Free energy of the Ising antiferromagnet on a three-dimensional net with coordination 3 and 4

The infinite net has sites A, B, C and D in each cell (x,y,z). The bonds are A–B(−1,1,0), A–C, A–D(0,0,−1), B–C, B–C(1,0,0), B–D(0,−1,0), C–D and their translates, where a bare letter means cell 0. Each site has a spin + or −, and δᵢⱼ is 1 for equal spins and 0 otherwise. The Boltzmann weight has a factor (2/5)^δᵢⱼ for each bond. Up to a shift of the energy's zero, that is H = −ΣJσᵢσⱼ with βJ = −0.458. Z sums these weights on a box of N sites with free boundaries. Bound p = lim (ln Z)/N, which is −βf per site.

Bounds are rounded outwards (lower ones down, upper ones up), and the gaps between them come from the printed numbers.

Label sublattices by y + z mod 2, and give the states +, − independent probabilities (11/12, 1/12) on A₀ and D₀; (1/12, 11/12) on A₁ and D₁; (23/24, 1/24) on B₀ and C₁; (1/24, 23/24) on B₁ and C₀. By Gibbs–Bogoliubov, p is at least any state's entropy plus its mean log weight, here 0.2300 + 0.1962 ln(2/5), so p ≥ 0.0502.

Order the sites by z, then y, then x, then letter, and write the weight as a product of one factor W per site, which depends on that site and on a few earlier ones, its shield. Summing over the last site turns its W into a number R(shield), and so on backwards, so each site multiplies Z by between min R and max R. Moving a positive factor from some sites in one W to their translates in another leaves p unchanged, and can make R more even. Each site is numbered 0, and its shield 1, 2, … is the first k of its list, but always includes those before the semicolon, with which it interacts.
A: D(0,0,−1); D(−1,0,0), B(−1,0,0), D(0,−1,0), A(1,−1,0), D(0,1,−1), D(−1,1,−1), D(−2,0,0), A(−1,0,0), D(1,0,−1)
B: A(1,−1,0), D(0,−1,0); A, B(−1,0,0), D(1,0,−1), D(1,−1,0), A(2,−1,0), D(2,0,−1), D(2,−1,0), A(3,−1,0)
C: B, A, B(−1,0,0); D(1,0,−1), D(−1,0,0), D(1,1,−1), D(0,1,−1), D(1,−1,0), D(2,0,−1), D(0,−1,0)
D: C; D(1,0,−1), D(−1,0,0), D(1,1,−1), D(0,1,−1), B, A, D(1,−1,0), D(2,0,−1), D(0,−1,0)
Shield states are listed up to reversing all spins.

With nothing moved, only the sites that interact with site 0 matter.
A: W = (2/5)^δ₀₁, and R = 2/5 + 1 = 7/5 always.
B: W = (2/5)^(δ₀₁ + δ₀₂), so R(++) = 4/25 + 1 = 29/25, R(+−) = 2×2/5 = 4/5.
C: W = (2/5)^(δ₀₁ + δ₀₂ + δ₀₃), so R(+++) = 8/125 + 1 = 133/125, R(++−) = R(+−+) = R(+−−) = 4/25 + 2/5 = 14/25.
D: W = (2/5)^δ₀₁, and R = 2/5 + 1 = 7/5 always.
Hence 7/5 × 4/5 × 14/25 × 7/5 ≤ e^(4p) ≤ 7/5 × 29/25 × 133/125 × 7/5, and −0.033 ≤ p ≤ 0.221.

At k = 2, move factors from 1,2 of A to 2,0 of D and 1,2 of B to 0,2 of A.
A: W = (2/5)^δ₀₁ · (6/5)^δ₁₂ · (3/2)^δ₀₂, so R(++) = 18/25 + 6/5 = 48/25, R(+−) = 2/5 + 3/2 = 19/10.
B: W = (2/5)^(δ₀₁ + δ₀₂) · (2/3)^δ₁₂, so R(++) = 8/75 + 2/3 = 58/75, R(+−) = 2×2/5 = 4/5.
C: W = (2/5)^(δ₀₁ + δ₀₂ + δ₀₃), so R(+++) = 8/125 + 1 = 133/125, R(++−) = R(+−+) = R(+−−) = 4/25 + 2/5 = 14/25.
D: W = (2/5)^δ₀₁ · (5/6)^δ₀₂, so R(++) = 1/3 + 1 = 4/3, R(+−) = 2/5 + 5/6 = 37/30.
Hence 19/10 × 58/75 × 14/25 × 37/30 ≤ e^(4p) ≤ 48/25 × 4/5 × 133/125 × 4/3, and 0.003 ≤ p ≤ 0.195.

At k = 4, move factors from 1,2 of A to 2,0 of D; 1,2 of B to 0,2 of A; 2,3 of B to 4,0 of A; 2,3 of C to 0,3 of A; 1,2 of C to 0,3 of B; 1,3 of C to 0,4 of B and 2,4 of B to 4,3 of A.
A: W = (2/5)^δ₀₁ · (10/9)^δ₁₂ · (7/5)^δ₀₂ · (5/6)^δ₀₄ · (11/8)^δ₀₃ · (17/18)^δ₃₄, so R(++++) = 1.723, R(+++−) = 1.781, R(++−+) = 2.046, R(++−−) = 1.790, R(+−++) = 1.755, R(+−+−) = 0.550 + 1.167 = 1.717, R(+−−+) = 0.333 + 1.925 = 2.258, R(+−−−) = 1.893.
B: W = (2/5)^(δ₀₁ + δ₀₂) · (5/7)^δ₁₂ · (6/5)^δ₂₃ · (11/8)^(δ₀₃ + δ₀₄) · (18/17)^δ₂₄, so R(++++) = 1.182, R(+++−) = 1.367, R(++−+) = 1.206, R(++−−) = 1.465, R(+−++) = 0.756 + 0.400 = 1.156, R(+−+−) = 1.165, R(+−−+) = 1.320, R(+−−−) = 0.508 + 0.961 = 1.469.
C: W = (2/5)^(δ₀₁ + δ₀₂ + δ₀₃) · (8/11)^(δ₁₂ + δ₁₃ + δ₂₃), so R(++++) = R(+++−) = 0.0246 + 0.3847 = 0.4093, and otherwise R = 0.4073.
D: W = (2/5)^δ₀₁ · (9/10)^δ₀₂, so R(+−++) = R(+−+−) = R(+−−+) = R(+−−−) = 2/5 + 9/10 = 13/10, and otherwise R = 34/25.
Hence, rounding outwards, 1.716 × 1.156 × 0.4072 × 13/10 ≤ e^(4p) ≤ 2.259 × 1.470 × 0.4093 × 34/25, and 0.012 ≤ p ≤ 0.154.

Next, arbitrary moved factors are optimized for each side separately, the lower one by a local search. The upper bound is then the Markov entropy decomposition, which replaces the entropy per site by that of a site given its shield. Gaps are relative to Δ = p + 0.1086, the gain over uniformly random states, which is 0.186 at the midpoint of the best bounds.
k | shield states | p ≥ | p ≤ | gap/Δ | time
1 | 8 | −0.033 | 0.221 | 137% | 0.08 s
2 | 10 | 0.009 | 0.187 | 96% | 0.08 s
3 | 16 | 0.009 | 0.152 | 77% | 0.1 s
4 | 32 | 0.025 | 0.131 | 57% | 0.1 s
6 | 128 | 0.042 | 0.112 | 38% | 0.2 s
8 | 512 | 0.053 | 0.101 | 26% | 0.4 s
10 | 2,048 | 0.059 | 0.095 | 19% | 3 s

The table's lower bounds first beat the product state's at k = 8. The Bethe approximation, 0.0765, is not excluded by the bounds. At k = 8, the upper bound is 0.221 with nothing moved, no better with one-site factors, 0.103 with pairs, no better with triples and 0.101 with four-site factors, as with all factors.

The local distribution that attains the k = 10 upper bound has, uncertified, ⟨δᵢⱼ⟩ = 0.203, against 0.112 in the product state. With the weight (2/5)^(δᵢⱼ) changed to w^(δᵢⱼ), the bounds on p are these.
w | product state ≥ | k = 8 ≥ | k = 8 ≤
1/6 | 0.002 | −0.383 | 0.004
1/4 | 0.010 | −0.190 | 0.016
1/3 | 0.026 | −0.046 | 0.051
2/5 | 0.050 | 0.053 | 0.101
1/2 | 0.116 | 0.184 | 0.199
3/5 | 0.246 | 0.3010 | 0.3049
3/4 | 0.441 | 0.45931 | 0.45964